Proving Temple's hypothesis for ¹A₁′ and ³E′ in two electrons on four charges 1/3 (centred triangle, R = 5 bohr)

Two electrons move in the continuum around fixed point charges: X(2), X(3) and X(4) form an equilateral triangle, at a distance R from X(1) at its centre, where R = 5. In atomic units Ĥ = h₁ + h₂ + 1/r₁₂, with h = −∇²/2 − (1/3)/r_X(1) − (1/3)/r_X(2) − (1/3)/r_X(3) − (1/3)/r_X(4). Energies omit the Coulomb energy among the centres, 3·(1/9)/5 + 3·(1/9)/8.66 ≈ 0.105. The point group is D3h, with X(1) at (0, 0, 0), X(2) at (5.00, 0, 0), X(3) at (−2.50, 4.33, 0) and X(4) at (−2.50, −4.33, 0). In each of the sectors ¹A₁′ (totally symmetric) and ³E′ (transforming like x), the levels are E₀ ≤ E₁ ≤ …, with each multiplet counted once. How much repulsion must a bound on E₁ keep for Temple's inequality to bound E₀?

Bounds are rounded outwards (lower ones and ρ down, upper ones up). Gaps and widths come from the printed numbers, and the gaps are rounded up.

For a normalized ψ of K symmetrized correlated Gaussians, λ = ⟨Ĥ⟩ is an upper bound and r = (Ĥ − λ)ψ is the residual. If λ < ρ ≤ E₁, then (Ĥ − E₀)(Ĥ − ρ) ≥ 0, which gives Temple's E₀ ≥ λ − ‖r‖²/(ρ − λ). Even with half its kinetic energy, h is certified to stay above −0.32. So with T the electrons' kinetic energy and any s > 0, Ĥ + c ≥ (T + s)/2 for c = 0.64 + s/2. Dividing the product by Ĥ + c discounts the residual's short wavelengths, and gives the weighted bound E₀ ≥ λ − μ(ρ + c)/(ρ − λ) for a certified μ ≥ 2⟨r|(T + s)⁻¹|r⟩. Both norms are rounded up far enough to cover the rounding of λ.

The states of h below −0.0403 are counted by the eigenvalues above 1 of its Birman–Schwinger kernel. Expanding that in 1540 Sturmians, with a bound on the rest, shows that eigenvalue number 31 is at most 0.966, so there are only 30: 7×a₁′ + 6×e′ + 4×a₂″ + 3×e″ + a₂′. Gaussian orbitals |i⟩ approximate those, and 2×a₁′ + 2×e′ + e″ more allow for correlation. Bounds on their residuals prove h ≥ Σ eᵢ|i⟩⟨i| − 0.0403(1 − P), where P projects on all 38. These are the main ones used below, with their radius about the centre of charge, their mean inverse distance from each kind of centre (which shows where they sit) and their e:

orbital | √⟨r²⟩ | ⟨1/r_X(1)⟩ | ⟨1/r_X(2)⟩ | e
1a₁′ | 4.06 | 0.38 | 0.21 | −0.2511
1e′ | 6.03 | 0.20 | 0.22 | −0.1776
2a₁′ | 7.86 | 0.25 | 0.16 | −0.1264
2e′ | 8.6 | 0.14 | 0.14 | −0.1019
3a₁′ | 9.8 | 0.12 | 0.12 | −0.0905
3e′ | 13 | 0.11 | 0.10 | −0.0805
4a₁′ | 15 | 0.11 | 0.09 | −0.0684
5a₁′ | 14 | 0.09 | 0.09 | −0.0595
4e′ | 17 | 0.08 | 0.08 | −0.0565
5e′ | 15 | 0.08 | 0.08 | −0.0540
6a₁′ | 18 | 0.07 | 0.07 | −0.0515
6e′ | 22 | 0.07 | 0.06 | −0.0474
7a₁′ | 24 | 0.07 | 0.06 | −0.0433

Without repulsion a configuration has its bare energy, the sum of its e. A state with an electron outside P is only known to lie above −0.2511 − 0.0403 = −0.2914, a ceiling on every bound from these orbitals. Bazley's projection restores part of the repulsion: by Cauchy–Schwarz, 1/r₁₂ is at least the operator that is (Q r₁₂ Q)⁻¹ on a set Q of configurations and 0 elsewhere, so that replacement lowers every level. A bound is set either by an eigenvalue of the matrix inside Q or by something left outside. Q starts from the lowest two configurations. Each later step adds the lowest one outside if that holds the bound down, and otherwise the one that gains most at that step. The first few give a certificate: with their bare energies D on a diagonal and a rounded matrix M ≥ Q r₁₂ Q, completing squares in D + M⁻¹ − x leaves as many negative ones as there are eigenvalues below x. That is done with the exact M⁻¹ and shown rounded, without terms under 0.0005, and rounding M and x can leave it a little below the table's row for the same configurations. The conclusions use each table's last row, and not these short certificates. Each table also shows how far below λ the two bounds on E₀ fall with that ρ, rounded up.

¹A₁′ has 9·10/2 (a₁′⊗a₁′) + 8·9/2 (e′⊗e′) + 4·5/2 (a₂″⊗a₂″) + 4·5/2 (e″⊗e″) + 1·2/2 (a₂′⊗a₂′) = 102 configurations. With K = 256 (140 s), λ = −0.321363090, ‖r‖² = 8.18×10⁻⁵, s = 0.1, c = 0.69 and μ = 7.17×10⁻⁸.

added to Q | its bare energy | ρ set by | ρ | ρ − λ | Temple gap | weighted gap
nothing |  | 1a₁′ 2a₁′ | −0.378 | −0.056636910 | no bound | no bound
(1a₁′)² | −0.2511 − 0.2511 = −0.5022 | (1e′)² | −0.356 | −0.034636910 | no bound | no bound
1a₁′ 2a₁′ | −0.2511 − 0.1264 = −0.3775 | 1a₁′ 3a₁′ | −0.342 | −0.020636910 | no bound | no bound
(1e′)² | −0.1776 − 0.1776 = −0.3552 | Q's matrix | −0.323 | −0.001636910 | no bound | no bound
1a₁′ 3a₁′ | −0.2511 − 0.0905 = −0.3416 | 1a₁′ 4a₁′ | −0.320 | 0.001363090 | 0.0601 | 0.000019463
1a₁′ 4a₁′ | −0.2511 − 0.0684 = −0.3195 | 1a₁′ 5a₁′ | −0.311 | 0.010363090 | 0.00790 | 0.000002623
1a₁′ 5a₁′ | −0.2511 − 0.0595 = −0.3106 | 1a₁′ 6a₁′ | −0.303 | 0.018363090 | 0.00446 | 0.000001512
1a₁′ 6a₁′ | −0.2511 − 0.0515 = −0.3026 | 1a₁′ 7a₁′ | −0.295 | 0.026363090 | 0.00311 | 0.000001075
all 102 |  | ceiling | −0.292 | 0.029363090 | 0.00279 | 0.000000972

In this order it takes four configurations to lift ρ above λ. For the first five, with x = −0.26:

rows of M | rows of M⁻¹, to four decimals | diagonal of D + M⁻¹ − x
5.24  −1.64  1.26  0.22  −0.37 | 0.2112  0.0406  −0.0281  −0.0037  0.0110 | −0.0310
−1.64  7.84  −1.70  −0.78  −2.03 | 0.0406  0.1498  0.0311  0.0112  0.0229 | 0.0323
1.26  −1.70  6.97  −0.54  −0.30 | −0.0281  0.0311  0.1573  0.0112  0.0066 | 0.0621
0.22  −0.78  −0.54  9.92  0.59 | −0.0037  0.0112  0.0112  0.1025  −0.0025 | 0.0209
−0.37  −2.03  −0.30  0.59  14.06 | 0.0110  0.0229  0.0066  −0.0025  0.0750 | 0.0155

The quadratic form is about 0.0621(v₃ − 0.453v₁ + 0.500v₂ + 0.181v₄ + 0.107v₅)² − 0.0437(v₁ − 1.250v₂ − 0.032v₄ − 0.320v₅)² + 0.0851(v₂ + 0.086v₄ + 0.435v₅)² + 0.0183(v₄ − 0.354v₅)² + 0.0008v₅². Outside Q nothing is below 1a₁′ 5a₁′ at −0.3106, so E₁ ≥ −0.3106.

³E′ has 9·8 (a₁′⊗e′) + 8·7/2 (e′⊗e′) + 8·1 (e′⊗a₂′) + 4·4 (a₂″⊗e″) + 4·3/2 (e″⊗e″) = 130 configurations. With K = 128 (36 s), λ = −0.297516, ‖r‖² = 0.000337, s = 0.1, c = 0.69 and μ = 2.11×10⁻⁶.

added to Q | its bare energy | ρ set by | ρ | ρ − λ | Temple gap | weighted gap
nothing |  | 1a₁′ 2e′ | −0.353 | −0.055484 | no bound | no bound
1a₁′ 1e′ | −0.2511 − 0.1776 = −0.4287 | 1a₁′ 3e′ | −0.332 | −0.034484 | no bound | no bound
1a₁′ 2e′ | −0.2511 − 0.1019 = −0.3530 | 1a₁′ 4e′ | −0.308 | −0.010484 | no bound | no bound
1a₁′ 3e′ | −0.2511 − 0.0805 = −0.3316 | 1a₁′ 5e′ | −0.306 | −0.008484 | no bound | no bound
1a₁′ 4e′ | −0.2511 − 0.0565 = −0.3076 | 1e′ 2a₁′ | −0.304 | −0.006484 | no bound | no bound
1a₁′ 5e′ | −0.2511 − 0.0540 = −0.3051 | Q's matrix | −0.299 | −0.001484 | no bound | no bound
1e′ 2a₁′ | −0.1776 − 0.1264 = −0.3040 | 1a₁′ 6e′ | −0.299 | −0.001484 | no bound | no bound
1a₁′ 6e′ | −0.2511 − 0.0474 = −0.2985 | ceiling | −0.292 | 0.005516 | 0.0611 | 0.000153

In this order it takes seven configurations to lift ρ above λ. For the first five, with x = −0.258:

rows of M | rows of M⁻¹, to four decimals | diagonal of D + M⁻¹ − x
7.62  −0.10  −1.17  −0.06  0.13 | 0.1332  0.0011  0.0124  0.0005  −0.0013 | −0.0375
−0.10  8.98  0.46  −2.05  0.75 | 0.0011  0.1153  −0.0042  0.0145  −0.0048 | 0.0203
−1.17  0.46  12.53  0.10  0.21 | 0.0124  −0.0042  0.0811  −0.0011  −0.0011 | 0.0075
−0.06  −2.05  0.10  16.06  −0.93 | 0.0005  0.0145  −0.0011  0.0643  0.0033 | 0.0147
0.13  0.75  0.21  −0.93  15.03 | −0.0013  −0.0048  −0.0011  0.0033  0.0670 | 0.0199

The quadratic form is about −0.0375(v₁ − 0.028v₂ − 0.331v₃ − 0.013v₄ + 0.036v₅)² + 0.0203(v₂ − 0.188v₃ + 0.713v₄ − 0.239v₅)² + 0.0188(v₅ − 0.131v₃ + 0.357v₄)² + 0.0106(v₃ + 0.254v₄)² + 0.0013v₄². Outside Q nothing is below 1e′ 2a₁′ at −0.3040, so E₁ ≥ −0.304, against the table's −0.299. The table does better, because that one level is the only one below its bound, inside Q or out. That is still below λ.

Below, E₀ is enclosed by λ and the smallest gap. Separate Ritz calculations bound E₁ from above. The width of E₀'s enclosure is given relative to the ionization energy (the ion's ground energy, from a separate trial function, less this level's upper bound: −0.251 + 0.321 = 0.070 for ¹A₁′, −0.251 + 0.297 = 0.046 for ³E′).

sector | leading configurations of E₀ → E₁ (uncertified) | E₀ | width | E₁ | E₁ − E₀
¹A₁′ | (1a₁′)² (65%) → not identified | [−0.321364062, −0.321363090] | 0.0014% | [−0.292, −0.263] | [0.029, 0.059]
³E′ | 1a₁′ 1e′ (85%) → not identified | [−0.297669, −0.297516] | 0.33% | [−0.292, −0.259] | [0.005, 0.039]

The lowest triplet is ³E′, as the same methods give at least −0.2914 in every other sector.